The one-dimensional exponential model of [He–Be–H]³⁺

Four electrons on a continuous line repel by w(r) = exp(−r/3), in atomic units. Fixed nuclei of charges 2, 4 and 1 at x = −2, 0.5 and 2 attract each with v(x) = −2 exp(−|x + 2|/3) − 4 exp(−|x − 0.5|/3) − exp(−|x − 2|/3). E is the lowest singlet, and E′ the lowest triplet. Nuclear repulsion is not included.

Bounds, including those on v, orbital energies and Onsager's cost, are rounded outwards (lower ones down, upper ones up). Gaps and the percentage recovered come from the printed numbers.

Cutting the line at ±8 with Neumann conditions can only lower E, and v ≥ −0.542 outside. With one, two, three or four electrons out there, their repulsion dropped and the rest bounded as below, the energy is at least −11.107 − 0.542 = −11.649, −8.486 − 2 × 0.542 = −9.570, −4.625 − 3 × 0.542 = −6.251 or −4 × 0.542 = −2.168. So a lower bound for |x| < 8 holds on the whole line, up to −11.649.

At the nuclei, v(−2) = −2 − 4 exp(−5/6) − exp(−4/3) = −4.002, v(0.5) = −2 exp(−5/6) − 4 − exp(−0.5) = −5.476 and v(2) = −2 exp(−4/3) − 4 exp(−0.5) − 1 = −3.953. Inside the cuts, orbitals 1 to 4 have energies of at least −4.625, −3.742, −3.157, −2.529. Dropping w gives E ≥ −2 × 4.625 − 2 × 3.742 = −16.734.

Onsager: w is positive definite, so the four electrons with countercharges 1.2, 1.7 and 0.8 at −2, 0.5 and 2 have energy ≥ 0, self-terms included. In place of their repulsion, v becomes −0.8 exp(−|x + 2|/3) − 2.3 exp(−|x − 0.5|/3) − 0.2 exp(−|x − 2|/3), at a cost of ½(4 + 1.2² + 1.7² + 0.8²)w(0) + 1.36w(1.5) + 2.04w(2.5) + 0.96w(4) ≤ 6.450. The new levels inside the cuts give E ≥ −2 × 2.187 − 2 × 1.577 − 6.450 = −13.978, recovering 77% of w's effect (about 3.60).

A preliminary trial state gives E ≤ −13.13. Bazley's inequality w ≥ P[P(w + c)⁻¹P]⁻¹P − c holds for any projection P and shift c > 0. If P keeps the orbital products with energy under the cutoff −13.13 + 6c, all others stay at or above −13.13, and a finite matrix gives the bound. Projected singly, the pairs in the orbitals (1,1,2,2), even or odd under exchange, would trade means for harmonic means:
pair | number | ⟨w⟩ | 1/⟨1/(w + 0.2)⟩ − 0.2
(1,1) even | 1 | 0.777 | 0.751
(1,2) odd | 3 | 0.629 − 0.074 ≈ 0.555 | 0.528
(1,2) even | 1 | 0.629 + 0.074 ≈ 0.703 | 0.662
(2,2) even | 1 | 0.625 | 0.556
First order is about −16.734 + 0.777 + 3 × 0.555 + 0.703 + 0.625 ≈ −12.964. The cutoff −11.93 keeps 86 singlets and gives −13.143. The best trial state's main configurations in the first eight orbitals have these uncertified weights.
orbitals | energy | in that matrix's lowest state | in the best trial state
(1,1,2,2) | −2 × 4.625 − 2 × 3.742 = −16.734 | 0.8442 | 0.8428
(1,1,2,4) | −2 × 4.625 − 3.742 − 2.529 = −15.521 | 0.0837 | 0.0843
(1,2,2,3) | −4.625 − 2 × 3.742 − 3.157 = −15.266 | 0.0356 | 0.0360
(1,1,2,3) | −2 × 4.625 − 3.742 − 3.157 = −16.149 | 0.0196 | 0.0196
(1,1,3,3) | −2 × 4.625 − 2 × 3.157 = −15.564 | 0.0129 | 0.0130
(1,2,3,3) | −4.625 − 3.742 − 2 × 3.157 = −14.681 | 0.0010 | 0.0010
(1,1,4,4) | −2 × 4.625 − 2 × 2.529 = −14.308 | 0.0005 | 0.0005
all others | – | 0.0025 | 0.0028

Rayleigh–Ritz with walls at ±8 gives upper bounds, and gaps are relative to w's effect, 3.60.
c | cutoff | Neumann states | lower | upper | gap | time
0.2 | −11.93 | 86 | −13.1424 | −13.1375 | 0.14% | 70 ms
0.5 | −10.13 | 268 | −13.1399 | −13.1378 | 0.058% | 0.13 s
1 | −7.13 | 1107 | −13.13874 | −13.13802 | 0.020% | 0.84 s
So −13.13874 ≤ E ≤ −13.13802. The trial state has ⟨Σw⟩ ≈ 3.40 and largest natural occupations 1.997, 1.965, 0.035, 0.003, with 1.38, 1.83 and 0.79 electrons nearest to x = −2, 0.5 and 2.

The same method encloses the other state.
state | bound without w (inside the cuts) | main orbitals and weight | lower | upper | minus E
lowest triplet | −16.149 | (1,1,2,3), 87% | −12.80230 | −12.80166 | [0.33572, 0.33708]

Moving the three nuclei gives:
spacings | nuclear repulsion | that plus E | E′ − E
1.5, 0.5 | 4w(0.5) + 8w(1.5) + 2w(2) = 9.2650 | [−5.3767, −5.3749] | [0.5744, 0.5777]
2, 1 | 4w(1) + 8w(2) + 2w(3) = 7.7092 | [−6.2118, −6.2103] | [0.4705, 0.4734]
2.5, 1.5 | 4w(1.5) + 8w(2.5) + 2w(4) = 6.430103 | [−6.70864, −6.70791] | [0.33572, 0.33708]
3, 2 | 4w(2) + 8w(3) + 2w(5) = 5.3745 | [−7.0095, −7.0083] | [0.2163, 0.2194]
4, 3 | 4w(3) + 8w(4) + 2w(7) = 3.7742 | [−7.3226, −7.3209] | [0.0697, 0.0744]
The total falls at each step outwards.